Raising a lower bound with cutting planes, one fixed square at a time: one C–O σ bond and one lone pair of methoxyamine with its C–O bond stretched to 2.00 Å

Methoxyamine (CH₅NO, SMILES CON), with its C–O bond stretched from 1.41 to 2.00 Å. We keep 4 electrons in 3 atom-centred combinations of RHF/def2-SVP orbitals, and freeze the other 22. They are 1 = sp(C→O), 2 = sp(O→C), 3 = s(O).

Let a_p and b_p remove an up and a down electron from orbital p, and E_pq = a_p†a_q + b_p†b_q. Then H = Σ h_pq E_pq + ½ Σ (pq|rs) (E_pq E_rs − δ_qr E_ps) is defined by these rounded integrals, with h_pq = h_qp and (pq|rs) = (qp|rs) = (rs|pq). Any others are set to zero. That can drop small repulsion integrals, apart from their mean field, which we add to h. With that and the rounding, this H is only a model of the active space. Energies are in millihartree.
h11 = −1319, h22 = −2454, h33 = −2852, h12 = −146, h13 = −107, h23 = −222
(11|11) = 641, (11|22) = 359, (11|33) = 291, (22|22) = 856, (22|33) = 716, (33|33) = 874
(12|12) = 10, (13|13) = 3, (23|23) = 99
(11|13) = −17, (11|23) = 42, (22|12) = −7, (22|13) = 6, (22|23) = 68, (33|12) = −21, (33|13) = 12, (33|23) = −33
(12|23) = 9, (13|23) = −10

E₀ is the lowest energy of this finite-basis H for 4 electrons with total spin 0. ⟨H⟩ is linear in the moments γ_pq = ⟨E_pq⟩ and Γ(pq|rs) = ⟨E_pq E_rs⟩ − δ_qr γ_ps, the spin-free one- and two-electron reduced density matrices (RDMs). As H is real, we can take the state to be real, with γ_pq = γ_qp and Γ(pq|rs) = Γ(rs|pq) = Γ(qp|sr). Minimizing ⟨H⟩ over all values of the moments that meet a chosen set of necessary conditions is a semidefinite program, and gives a lower bound (the variational 2-RDM method, or bootstrap).

Our operators are the excitations E_pq, the triplet excitations M_pq = √6 b_p†a_q, the singlet pairs S_pq = b_q a_p + b_p a_q, the triplet pairs T_pq = √6 a_q a_p, the hole pairs S† and T†, and c_p = √2 a_p and c†. The square roots only clear fractions. Averaging a state over all directions of its spin leaves γ and Γ unchanged, so we always do so, for trial states too. Then γ and Γ determine the averages of our operators' products. Normal ordering gives
⟨E_pq†E_rs⟩ = δ_pr γ_qs + Γ(qp|rs)
⟨M_pq†M_rs⟩ = 3δ_pr γ_qs − Γ(qp|rs) − 2Γ(qs|rp)
⟨S_pq†S_rs⟩ = Γ(pr|qs) + Γ(ps|qr)
⟨T_pq†T_rs⟩ = Γ(pr|qs) − Γ(ps|qr)
⟨c_p†c_q⟩ = γ_pq
For holes, replace γ_pq by 2δ_pq − γ_pq, and add 2δ_pq w_rs + 2δ_rs w_pq − δ_ps w_rq − δ_rq w_ps to each Γ(pq|rs), where w = δ − γ.

The N-representability conditions that we impose are:
- Sum rules, two for the number of electrons and one for the total spin: R = Σ γ_pp − 4, R_pq = Σ_r Γ(pq|rr) − 3γ_pq and V_pq = Σ_r Γ(pr|rq) are zero.
- Box bounds: 0 ≤ γ_pp ≤ 2, 0 ≤ Γ(pp|qq) ≤ 4, and any other γ is within ±1 and Γ within ±2.
- ⟨A†A⟩ ≥ 0 for each single operator A above.
- The square O†O has ⟨O†O⟩ ≥ 0 for every real combination O of the operators in a chosen basis, so that their moment matrix ⟨A†B⟩ is positive semidefinite. It has a block for each type of operator, and the constant 1 counts as type E. Complete blocks give the P (S, T), Q (S†, T†) and G (E, M) conditions. With only two holes, Q alone would already be exact.

This H is small enough to diagonalize, so we do that first. To make a trial state, we take the main kets of the exact lowest state, and optimize and round their amplitudes. This trial state, which we don't normalize, gives an upper bound. In its kets, pq creates the singlet pair a_p†b_q† + a_q†b_p†, and pp creates a_p†b_p†.
ψ = 50|12 33⟩ + 48|22 33⟩ + 18|11 33⟩ − 4|13 22⟩ − 2|11 22⟩ − 2|11 23⟩
Its energy is U ≈ −6581.855, and its correlation energy, counted from the determinant of its most occupied natural orbitals, is 42. The orbitals hold 0.74, 1.26 and 1.99 electrons, each rounded separately. By the gap we mean U minus the lower bound, and by a gain or loss a rise or fall of the lower bound. We also solve with complete blocks beforehand, and use that bound and E₀ to judge our progress and decide when to stop.

We start with the operators that come nearest to annihilating ψ, those whose ⟨A†A⟩ in ψ is under 0.7 times its average over all states with this number and spin:
Block E: E11, E31, E32
Block M: M21, M31, M32, M33
Block S: S11, S22
Block S†: all but S11† and S12†
Block T: T12
Block c: c1
Block c†: c3†
The bound is then −6994.

Instead of enlarging the basis, we now add cutting planes: single conditions ⟨O†O⟩ ≥ 0, in which O has up to 4 terms with fixed coefficients. The most violated cut on a few operators is the lowest eigenvector of their moment matrix at the minimizer. We also try 1 − θ times that matrix plus θ times the trial state's, which favours an O that nearly annihilates ψ. The eigenvectors are scaled and rounded to integers.

If the square averages to −v at the minimizer and to s in ψ, then moving the minimizer a fraction v/(v + s) of the way to ψ satisfies the cut. So its gain has the ceiling gap × v/(v + s). At each step we search all the operators, in the basis or not, for small sets that give a violated cut, and shortlist up to ten by cheap estimates that use ψ. We make their cuts for θ = 0, 0.5, 0.8 and 0.95, and discard any that the minimizer satisfies. We try the rest by solving again, and keep the best. Those that we show or work through are picked afterwards: the winner, and a random sample that favours cuts from the same set. Choices are made before rounding, and ties or very near ties are broken arbitrarily. Gains, losses and computed bounds follow from the rounded gaps, so a very small gain or loss shows as zero. Moments, matrix entries, weights and other diagnostics are each rounded from unrounded values, so they can disagree in the last digits, or show as zero when small. Numbers are computed in floating point unless they are called proved. Proved bounds are rounded outwards, and the windows between them come from the printed numbers, as do percentages. By the minimizer we mean the optimal moments, taken near their analytic centre if they aren't unique.

The dual solution is a certificate: it writes ⟨H⟩ as the bound plus nonnegative terms, such as weighted squares. A term's slack is its value in ψ, so the slacks add up to the gap and show where the bound, or ψ, falls short. In a tight certificate, an operator's square can therefore have a large weight only if the operator nearly annihilates ψ. A certificate's split into squares isn't unique, so squares that we quote in different places can come from different splits.

Step 1. The gap is 412. We try 15 cuts, and show 8.
Terms with most slack, taking at most one from each block: 184(1 − γ13) has 188; 178(2 − Γ(12|33)) has 50.
The minimizer has γ13 = 1 (−0.02 in ψ; coefficient −214 in ⟨H⟩, counting every term with this moment) and γ23 = 0.46 (0.04 in ψ; coefficient −444 in ⟨H⟩). For A = c3†, B = c1† and C = c2†,
⟨A†A⟩ = 2 − γ33 = 0.11
⟨A†B⟩ = −γ13 = −1, ⟨B†B⟩ = 2 − γ11 = 0.94
⟨A†C⟩ = −γ23 = −0.46, ⟨B†C⟩ = −γ12 = −0.98, ⟨C†C⟩ = 2 − γ22 = 0.95
In ψ, these entries are 0.006; 0.02, 1.26; −0.044, −0.86, 0.74.
θ | O | ⟨O†O⟩ | in ψ | ceiling | gain
0 | 3A + 2B + 2C | −17 | 0.9 | 391 | 227
0.5 | B + C + A | −2.9 | 0.24 | 381 | 230
0.8 | 2A + B + C | −5.5 | 0.21 | 397 | 225
0.95 | 6A + 3C + 2B | −36 | 0.5 | 406 | 225
0.8 | 8 E31 − E33 | −19 | 5.4 | 321 | 11
0 | 2 S12 − 2 S22 − S33 | −36 | 3.8 | 373 | 32
0.95 | S11† + S12† + S13† | −12 | <0.1 | 412 | 39
0.8 | 5 c3† + c1† | −6.3 | 1.6 | 329 | 28
We keep the square of c1† + c2† + c3†. The operator c2† + 0.7 c1† puts an electron into the bonding combination of sp(O→C) and sp(C→O), φ2 + 0.7φ1 (where φ_p is orbital p), which already holds 1.90 electrons. So its square averages to only 0.15 in ψ, against 0.74 for c2† alone.

Step 2. The gap is 182.4. We try 15 cuts, and show 6.
Slack in each block or other part of the certificate, leaving out any that rounds to zero: box bounds 89, single operators 34, E 8, S 5, S† 24, cuts 22.
Terms with most slack: 20(2 − Γ(13|23)) has 39; the square of S11† with weight 29 has 35.
The minimizer has Γ(13|23) = 2 (0.03 in ψ; coefficient −20 in ⟨H⟩). For A = S12† and B = S33†,
⟨A†A⟩ = 2 − γ11 − γ22 + Γ(11|22) + Γ(12|21) = 1.95
⟨A†B⟩ = 2Γ(13|23) = 4, ⟨B†B⟩ = 4 − 4γ33 + 2Γ(33|33) = 0.00
In ψ, these entries are 1.30; 0.05, 0.00.
θ | O | ⟨O†O⟩ | in ψ | ceiling | gain
0 | A − B | −6.1 | 1.2 | 152 | 30.3
0.5 | 2B − A | −14 | 1.1 | 169 | 35.1
0.95 | 5B − A | −38 | 0.8 | 179 | 38.1
0.8 | M11 − M12 | −9.0 | 0.03 | 182 | 20.9
0 | 2 M12 − M11 + M22 | −36 | 0.1 | 182 | 21.0
0.8 | 2 M31 + M23 | −21 | 1.9 | 167 | 35.1
We keep the square of 5 S33† − S12†. Since S33† puts an electron into the nearly full s(O), it nearly annihilates ψ, and its square averages to only 0.0021 there.

Step 3. The gap is 144.3. We try 9 cuts, and show 6.
The minimizer has Γ(12|22) = 2 (0.62 in ψ; coefficient −14 in ⟨H⟩) and Γ(11|12) = −1.01 (0.23 in ψ; coefficient 0 in ⟨H⟩). For A = E21, B = E22, C = E11 and D = E12,
⟨A†A⟩ = γ11 + Γ(12|21) = 1.95
⟨A†B⟩ = γ12 + Γ(12|22) = 3.00, ⟨B†B⟩ = γ22 + Γ(22|22) = 1.07
⟨A†C⟩ = Γ(11|12) = −1.01, ⟨B†C⟩ = Γ(11|22) = 1.03, ⟨C†C⟩ = γ11 + Γ(11|11) = 1.01
⟨A†D⟩ = Γ(12|12) = −0.01, ⟨B†D⟩ = Γ(12|22) = 2, ⟨C†D⟩ = γ12 + Γ(11|12) = −0.01, ⟨D†D⟩ = γ22 + Γ(12|21) = 1.97
In ψ, these entries are 1.39; 1.48, 1.87; 0.23, 0.66, 0.83; 0.23, 0.62, 1.09, 1.91.
θ | O | ⟨O†O⟩ | in ψ | ceiling | gain
0 | 2A − 2B + C + D | −25 | 2.8 | 130 | 19.5
0.8 | 2A − 2B + C | −19 | 0.3 | 142 | 22.1
0.5 | E21 − E22 | −3.0 | 0.30 | 131 | 20.8
0.8 | M11 − M12 | −9.0 | 0.03 | 144 | 20.9
0.95 | M12 + M22 | −9.0 | 0.03 | 144 | 21.0
0 | S11† + S12† | −6.1 | <0.01 | 144 | 21.2
We keep the square of 2 E21 − 2 E22 + E11. The operator E22 − 1.3 E21 takes an electron from the antibonding combination of sp(O→C) and sp(C→O), φ2 − 1.3φ1, which holds only 0.11 electrons. So its square averages to only 0.37 in ψ, against 1.9 for E22 alone.

Step 4. The gap is 122.2. We try 16 cuts, and show 6.
Slack by part: box bounds 29, single operators 33, E 8, cuts 23, S 5, S† 24.
Terms with most slack: the square of S11† with weight 27 has 33; the square of S22† + 0.03 S23† + … with weight 141 has 24.
The minimizer has Γ(22|22) = 0.05 (0.61 in ψ) and Γ(12|22) = 0.41 (0.62 in ψ; coefficient −14 in ⟨H⟩). For A = S22† and B = S12†,
⟨A†A⟩ = 4 − 4γ22 + 2Γ(22|22) = 0.00
⟨A†B⟩ = −2γ12 + 2Γ(12|22) = −1.16, ⟨B†B⟩ = 2 − γ11 − γ22 + Γ(11|22) + Γ(12|21) = 1.95
In ψ, these entries are 0.17; −0.47, 1.30.
θ | O | ⟨O†O⟩ | in ψ | ceiling | gain
0 | 2A + B | −2.7 | 0.10 | 118 | 42.5
0.8 | 3A + B | −5.0 | 0.01 | 122 | 52.7
0.95 | 5A + 2B | −15 | 0.1 | 121 | 48.6
0.5 | 2 E31 + E13 | −6.8 | 1.2 | 104 | 5.1
0.5 | 2 M21 − M22 | −4.0 | 0.17 | 117 | 42.1
0.5 | S11† + S33† | −8.0 | 1.1 | 107 | 6.0
We keep the square of 3 S22† + S12†. To see why S22† and S12† go together, note that S22†|11 33⟩ = −S12†|12 33⟩. These kets have amplitudes 18 and 50 in ψ, so they cancel in S22† + 0.36 S12†. Its square averages to 0 in ψ, against 0.17 for S22† alone.

Step 5. The gap is 69.5. We try 19 cuts, and show 7.
Slack by part: box bounds 6, single operators 17, E 8, cuts 26, S 5, S† 8.
The minimizer has γ11 = 1.00 (0.74 in ψ). For A = S11† and B = S12†,
⟨A†A⟩ = 4 − 4γ11 + 2Γ(11|11) = 0
⟨A†B⟩ = −2γ12 + 2Γ(11|12) = −1.05, ⟨B†B⟩ = 2 − γ11 − γ22 + Γ(11|22) + Γ(12|21) = 1.95
In ψ, these entries are 1.20; −1.25, 1.303.
θ | O | ⟨O†O⟩ | in ψ | ceiling | gain
0 | 2A + B | −2.3 | 1.1 | 47 | 12.7
0.5 | 3A + 2B | −4.8 | 1.0 | 58 | 16.6
0.8 | 5A + 4B | −11 | 0.8 | 65 | 20.3
0.95 | 10A + 9B | −31 | 0.5 | 68 | 15.5
0 | 2 M12 + M22 | −3.0 | 1.7 | 44 | 11.6
0.8 | 3 M31 − M13 | −33 | 3.4 | 63 | 5.5
0.5 | S11† + S33† | −8.0 | 1.1 | 61 | 6.0
We keep the square of 5 S11† + 4 S12†. The operator S12† + 0.7 S11† puts an electron into the bonding combination of sp(O→C) and sp(C→O), φ2 + 0.7φ1, which already holds 1.90 electrons. So its square averages to only 0.14 in ψ, against 1.3 for S12† alone.

Step 6. The gap is 49.2. We try 18 cuts, and show 7.
The minimizer has Γ(13|13) = −2 (−0.03 in ψ; coefficient 3 in ⟨H⟩). For A = S11† and B = S33†,
⟨A†A⟩ = 4 − 4γ11 + 2Γ(11|11) = 1.38
⟨A†B⟩ = 2Γ(13|13) = −4, ⟨B†B⟩ = 4 − 4γ33 + 2Γ(33|33) = 0.00
In ψ, these entries are 1.20; −0.05, 0.00.
θ | O | ⟨O†O⟩ | in ψ | ceiling | gain
0 | A + B | −6.6 | 1.1 | 42 | 4.9
0.8 | 2B + A | −15 | 1.0 | 46 | 5.5
0.95 | 4B + A | −31 | 0.8 | 48 | 5.7
0.95 | 8 E31 + E13 | −29 | 1.5 | 47 | 5.5
0.95 | 8 M31 − M13 | −92 | 3.0 | 48 | 5.7
0 | 2 S11 + S33 | −12 | 4.5 | 36 | 4.5
0 | 5 c3† + 3 c2† + 2 c1† | −2.9 | 0.64 | 40 | 20.2
We keep the square of 5 c3† + 3 c2† + 2 c1†. The operator c1† + 1.3 c2† puts an electron into the bonding combination of sp(C→O) and sp(O→C), φ1 + 1.3φ2, which already holds 1.90 electrons. So its square averages to only 0.27 in ψ, against 1.3 for c1† alone.

Step 7. The gap is 29.03. We try 18 cuts, and show 6.
Terms with most slack: 3.0(2 + Γ(13|13)) has 6; the square of c3† + 0.6 c2† + 0.4 c1† with weight 230 has 6.
The minimizer has Γ(13|13) = −2 (−0.03 in ψ; coefficient 3 in ⟨H⟩). For A = S11† and B = S33†,
⟨A†A⟩ = 4 − 4γ11 + 2Γ(11|11) = 1.26
⟨A†B⟩ = 2Γ(13|13) = −4, ⟨B†B⟩ = 4 − 4γ33 + 2Γ(33|33) = 0.00
In ψ, these entries are 1.20; −0.05, 0.00.
θ | O | ⟨O†O⟩ | in ψ | ceiling | gain
0 | A + B | −6.7 | 1.1 | 24.9 | 5.06
0.8 | 2B + A | −15 | 1.0 | 27.2 | 5.53
0.95 | 4B + A | −31 | 0.8 | 28.3 | 5.75
0.5 | 2 M31 − M13 | −20 | 3.5 | 24.7 | 5.09
0.5 | 2 S11 + S33 | −11 | 4.5 | 20.6 | 3.96
0 | 3 S22† + 2 S12† | −1.1 | 1.1 | 14.5 | 0.78
We keep the square of 4 S33† + S11†.

Step 8. The gap is 23.28. We try 11 cuts, and show 5.
Slack by part: box bounds 1.7, E 4.5, cuts 10.1, M 0.3, S 4.7, S† 2.0.
The minimizer has Γ(12|12) = −0.35 (0.23 in ψ; coefficient 10 in ⟨H⟩). For A = M12, B = M21 and C = M22,
⟨A†A⟩ = 3γ22 − 2Γ(11|22) − Γ(12|21) = 1.93
⟨A†B⟩ = −3Γ(12|12) = 1.06, ⟨B†B⟩ = 3γ11 − 2Γ(11|22) − Γ(12|21) = 0.56
⟨A†C⟩ = −3Γ(12|22) = −1.87, ⟨B†C⟩ = 3γ12 − 3Γ(12|22) = 1.13, ⟨C†C⟩ = 3γ22 − 3Γ(22|22) = 1.73
In ψ, these entries are 1.81; −0.676, 0.26; −1.87, 0.704, 1.96.
θ | O | ⟨O†O⟩ | in ψ | ceiling | gain
0 | A − B + C | −3.9 | 0.23 | 22.0 | 5.85
0.8 | 3B − 3C − 2A | −27 | 0.2 | 23.1 | 6.73
0.95 | 3 M11 + 3 M21 − 2 M12 | −27 | 0.3 | 23.0 | 6.34
0.5 | 3 M12 − 3 M21 − 2 M11 + 2 M22 | −41 | 0.4 | 23.1 | 6.67
0.8 | 3 S12† + 3 S22† + 2 S11† | −18 | 0 | 23.3 | 6.90
We keep the square of 3 S12† + 3 S22† + 2 S11†. The operator S11† + 1.3 S12† puts an electron into the bonding combination of sp(C→O) and sp(O→C), φ1 + 1.3φ2, which already holds 1.90 electrons. So its square averages to only 0.15 in ψ, against 1.2 for S11† alone.

Step 9. The gap is 16.38. We try 20 cuts, and show 7.
Terms with most slack: the square of c3† + 0.6 c2† + 0.4 c1† with weight 230 has 5.9; the square of E31 + 0.22 E32 − 0.16 E11 with weight 199 has 4.3; the square of S11† + 0.8 S12† with weight 66 has 2.2.
The minimizer has Γ(12|23) = −0.21 (0.00 in ψ; coefficient 18 in ⟨H⟩). For A = E32, B = E11 and C = E12,
⟨A†A⟩ = γ22 + Γ(23|32) = 0.010
⟨A†B⟩ = Γ(11|23) = 0.015, ⟨B†B⟩ = γ11 + Γ(11|11) = 0.79
⟨A†C⟩ = Γ(12|23) = −0.209, ⟨B†C⟩ = γ12 + Γ(11|12) = 1.003, ⟨C†C⟩ = γ22 + Γ(12|21) = 1.94
In ψ, these entries are 0.0073; 0.0355, 0.83; −0.004, 1.091, 1.91.
θ | O | ⟨O†O⟩ | in ψ | ceiling | gain
0 | 10A − 4B + 3C | −6.7 | 1.9 | 12.8 | 3.28
0.5 | 9A − 3B + 2C | −4.7 | 0.55 | 14.7 | 4.99
0.8 | 11A − 3B + 2C | −6.1 | 0.38 | 15.4 | 5.83
0.95 | 23A − 5B + 3C | −20 | 0.4 | 16.1 | 6.90
0.95 | 2 M31 − M12 − M22 | −1.5 | 0.04 | 16.0 | 0.00
0 | 9 M31 + M23 | −1.4 | 1.3 | 8.5 | 0.51
0.5 | 12 S33† − S12† | −1.8 | 0.35 | 13.7 | 0.72
We keep the square of 23 E32 − 5 E11 + 3 E12. Since E32 puts an electron into the nearly full s(O), it nearly annihilates ψ, and its square averages to only 0.0073 there.

Step 10. The gap is 9.48. We try 23 cuts, and show 7.
Terms with most slack: the square of c3† + 0.6 c2† + 0.4 c1† with weight 148 has 3.8; the square of S11† + 0.8 S12† with weight 48 has 1.6.
The minimizer has Γ(13|22) = 0.04 (−0.07 in ψ; coefficient 12 in ⟨H⟩) and Γ(12|21) = 0.678 (0.645 in ψ; coefficient 10 in ⟨H⟩). For A = T12, B = T13 and C = T23,
⟨A†A⟩ = Γ(11|22) − Γ(12|21) = 0.007
⟨A†B⟩ = Γ(11|23) − Γ(12|31) = 0.158, ⟨B†B⟩ = Γ(11|33) − Γ(13|31) = 2.22
⟨A†C⟩ = Γ(12|23) − Γ(13|22) = −0.023, ⟨B†C⟩ = Γ(12|33) − Γ(13|32) = 2.505, ⟨C†C⟩ = Γ(22|33) − Γ(23|32) = 3.77
In ψ, these entries are 0.0188; 0.1314, 2.212; 0.0657, 2.575, 3.77.
θ | O | ⟨O†O⟩ | in ψ | ceiling | gain
0 | 9A − 3B + 2C | −3.8 | 0.88 | 7.7 | 2.09
0.5 | 11A − 3B + 2C | −5.6 | 0.58 | 8.6 | 1.69
0.8 | 13A − 3B + 2C | −7.3 | 0.43 | 9.0 | 1.39
0.95 | 24A − 5B + 3C | −23 | 0.7 | 9.2 | 0.95
0 | M12 + M22 + M32 | −0.58 | 0.016 | 9.2 | 1.02
0 | 8 S33† − S12† | −0.78 | 0.60 | 5.4 | 0.48
0 | 9 c3† + 3 c2† + 2 c1† | −1.3 | 0.29 | 7.8 | 2.09
We keep the square of 9 T12 − 3 T13 + 2 T23.

Step 11. The gap is 7.39. We try 15 cuts, and show 6.
Slack by part: E 0.2, cuts 5.5, S 0.6, S† 1.1.
The minimizer has Γ(12|32) = −0.04 (0.02 in ψ; coefficient 18 in ⟨H⟩) and Γ(12|31) = −0.28 (−0.10 in ψ; coefficient 0 in ⟨H⟩). For A = S13†, B = S22† and C = S12†,
⟨A†A⟩ = 2 − γ11 − γ33 + Γ(11|33) + Γ(13|31) = 0.03
⟨A†B⟩ = 2Γ(12|32) = −0.07, ⟨B†B⟩ = 4 − 4γ22 + 2Γ(22|22) = 0.17
⟨A†C⟩ = −γ23 + Γ(11|23) + Γ(12|31) = −0.30, ⟨B†C⟩ = −2γ12 + 2Γ(12|22) = −0.46, ⟨C†C⟩ = 2 − γ11 − γ22 + Γ(11|22) + Γ(12|21) = 1.25
In ψ, these entries are 0.008; 0.038, 0.17; −0.104, −0.47, 1.30.
θ | O | ⟨O†O⟩ | in ψ | ceiling | gain
0 | 2A + 2B + C | −1.6 | 0.02 | 7.3 | 0.41
0.95 | 8A + 7B + 3C | −20 | <0.1 | 7.4 | 0.39
0.8 | M12 + M22 | −0.089 | 0.031 | 5.5 | 2.14
0.8 | 19 S11† + 18 S12† | −21 | 0.1 | 7.4 | 2.91
0.8 | 2 S13† + 2 S22† − S11† | −2.0 | 0.01 | 7.4 | 0.44
0.8 | 8 S22† − 3 S11† | −1.7 | 0 | 7.4 | 1.61
We keep the square of 19 S11† + 18 S12†. Note that S11†|22 33⟩ = −S12†|12 33⟩. These kets have amplitudes 48 and 50 in ψ, so they cancel in S11† + 0.96 S12†. Its square averages to 0 in ψ, against 1.2 for S11† alone.

Steps 12 to 24, showing only what we keep:
step | gap | θ | O | ⟨O†O⟩ | in ψ | ceiling | gain
12 | 4.48 | 0.5 | 12 S33† − S12† | −1.6 | 0.35 | 3.7 | 0.60
13 | 3.88 | 0.95 | 13 E31 + 3 E21 + 3 E32 − 2 E22 | −3.2 | 0.05 | 3.8 | 0.35
14 | 3.53 | 0.95 | 11 S22† + 4 S12† | −1.2 | <0.01 | 3.5 | 0.79
15 | 2.741 | 0.95 | 20 S13† + 18 S12† + 17 S11† | −80 | <0.1 | 2.74 | 0.789
16 | 1.952 | 0.95 | 25 M12 + 24 M22 − 5 M13 − 5 M23 | −57 | 0.2 | 1.95 | 0.683
17 | 1.269 | 0.8 | 15 S33† + S11† | −2.3 | 0.17 | 1.18 | 0.113
18 | 1.156 | 0.5 | 5 S22† + 5 S23† + 2 S12† | −0.41 | 0 | 1.16 | 0.744
19 | 0.412 | 0.5 | 20 S33† − S12† | −0.54 | 0.052 | 0.38 | 0.118
20 | 0.294 | 0.95 | 30 S22† + 11 S12† | −0.72 | 0.052 | 0.274 | 0.064
21 | 0.230 | 0 | 19 E31 + 3 E21 − 2 E22 | −0.36 | 0.35 | 0.117 | 0.008
22 | 0.222 | 0.8 | 8 S22† + 3 S12† | −0.11 | 0.019 | 0.189 | 0.027
23 | 0.195 | 0 | 14 S13† + S12† | −0.12 | 0.019 | 0.168 | 0.087
24 | 0.108 | 0.95 | 25 S23† + S12† | −0.10 | 0 | 0.108 | 0.016

With 24 cuts, the bound is −6581.947 and the gap is 0.092. We stop here, because the gap meets our target of 0.097. We did try 15 more cuts, which would have gained up to 0.011, but we leave them out. These are the cuts' weights in the final certificate, and what each is now worth:
step | gain when added | weight now | loss if removed now
1 | 230 | 0 | 0.000
2 | 38.1 | 0 | 0.000
3 | 22.1 | 0 | 0.000
4 | 52.7 | 0 | 0.000
5 | 20.3 | 0 | 0.000
6 | 20.2 | 0 | 0.000
7 | 5.75 | 0 | 0.000
8 | 6.90 | 0.42 | 5.94
9 | 6.90 | 0 | 0.000
10 | 2.09 | 0 | 0.000
11 | 2.91 | 0.024 | 0.028
12 | 0.60 | 0 | 0.000
13 | 0.35 | 0 | 0.000
14 | 0.79 | 0 | 0.000
15 | 0.789 | 0.14 | 1.205
16 | 0.683 | 0.043 | 0.985
17 | 0.113 | 0.050 | 0.152
18 | 0.744 | 4.6 | 1.029
19 | 0.118 | 0.25 | 0.147
20 | 0.064 | 0.023 | 0.000
21 | 0.008 | 0 | 0.000
22 | 0.027 | 1.3 | 0.098
23 | 0.087 | 1.1 | 0.103
24 | 0.016 | 0.34 | 0.016
Putting the cuts' terms into the basis instead (13 more operators), so that the solver can choose the coefficients, leaves a gap of 0.036.

For comparison, we can always take the most violated cut that we find, with θ = 0. To offset the factors √6, we divide the violations in blocks M, T and T† by 3 before comparing them. That gives these cuts and gaps: 2 S11† + 2 S12† + S13† → 381; 2 S11† + 2 S33† − S12† → 372; S12† + S22† − S33† → 322; E13 − E22 + E23 + E31 → 252.0; S11† − S33† → 183.8; S11† + S12† + S22† + S23† → 183.8; S11† − S23† → 150.4; 4 S11 − 2 S12 − S23 − S33 → 117.4; 3 S33† + 2 S11† + 2 S12† → 88.9; 3 S22† + 2 S12† + 2 S13† + S11† → 70.1. After as many cuts, the search above had 7.39.

Completing every block, which gives all of P, Q and G, would leave a gap of 0.036. Adding the T1 and T2 conditions as well, ⟨O†O + OO†⟩ ≥ 0 for every cubic O, would leave 0.036.

For a proof in whole numbers, we take the conditions that we chose, and leave out operators or split blocks wherever that loses little. We then search for whole numbers near their sum-of-squares certificate for 4000⟨H⟩, by lattice reduction and simulated annealing, having found nothing good enough for 10⟨H⟩, 20⟨H⟩, 40⟨H⟩, 100⟨H⟩, 400⟨H⟩ or 1000⟨H⟩. Each Gram matrix Z below is given by its lower triangle. It is positive semidefinite, since in Gaussian elimination every pivot is positive, and so Σ Z_AB ⟨A†B⟩ ≥ 0.

S23†: 1655777
S33†: 139997 1503476
S13†: 153172 241940 127956
S22†: −185363 99000 −14250 32521
Pivots: 1655777, 1491639, 78633, 204

Single squares, with |O|² = O†O: 172|25 M12 + 24 M22 − 5 M13 − 5 M23|² + 5665|8 S22† + 3 S12†|² + 1667|3 S12† + 3 S22† + 2 S11†|² + 97|19 S11† + 18 S12†|² + 541|20 S13† + 18 S12† + 17 S11†|² + 200|15 S33† + S11†|² + 19856|5 S22† + 5 S23† + 2 S12†|² + 1000|20 S33† − S12†|² + 4499|14 S13† + S12†|² + 737|25 S23† + S12†|²
Sum rules: −1429621 R + 489641 R11 − 457144 R12 − 427230 R13 + 802999 R22 − 265492 R23 − 543201 R33 + 395891 V11 − 377744 V12 − 444530 V13 − 606751 V22 − 558496 V23 − 1605751 V33
Subtract the averages of all these from 4000⟨H⟩. For example, these coefficients of 4000⟨H⟩ split as follows:
γ12: −1168000 = −2232980 (single squares) − 306344 (S†) + 1371432 (sum rules) − 108 (remainder)
γ13: −856000 = −1169730 (single squares) − 967760 (S†) + 1281690 (sum rules) − 200 (remainder)
γ23: −1776000 = −2753932 (single squares) + 181464 (S†) + 796476 (sum rules) − 8 (remainder)
Γ(11|23): 336000 = 601492 (single squares) − 265492 (sum rules)
Γ(12|21): 40000 = 250860 (single squares) − 210860 (sum rules)
Γ(12|22): −56000 = 778892 (single squares) − 834888 (sum rules) − 4 (remainder)
Γ(12|33): −168000 = −17200 (single squares) + 306344 (S†) − 457144 (sum rules)
Γ(13|32): −80000 = −8600 (single squares) + 306344 (S†) − 377744 (sum rules)
Γ(22|23): 544000 = 2109440 (single squares) − 741452 (S†) − 823988 (sum rules)
Γ(23|32): 396000 = 952725 (single squares) + 1655777 (S†) − 2212502 (sum rules)
The remainder is −26325904 − 108γ12 − 200γ13 − 8γ23 − 916γ33 − 8Γ(12|12) − 4Γ(12|22) + 4Γ(12|31) − 20Γ(13|22), which by the box bounds is at least −26328124.
So E₀ ≥ −26328124/4000. The computed bound was −6581.947, so this shorter proof gives up 0.084.

With the trial state, we have proved −6582.031 ≤ E₀ ≤ −6581.855, a window of 0.176, or 0.42% of ψ's correlation energy. Our earlier diagonalization gave E₀ ≈ −6581.891, so the lower bound is off by 0.140 and the upper by 0.036.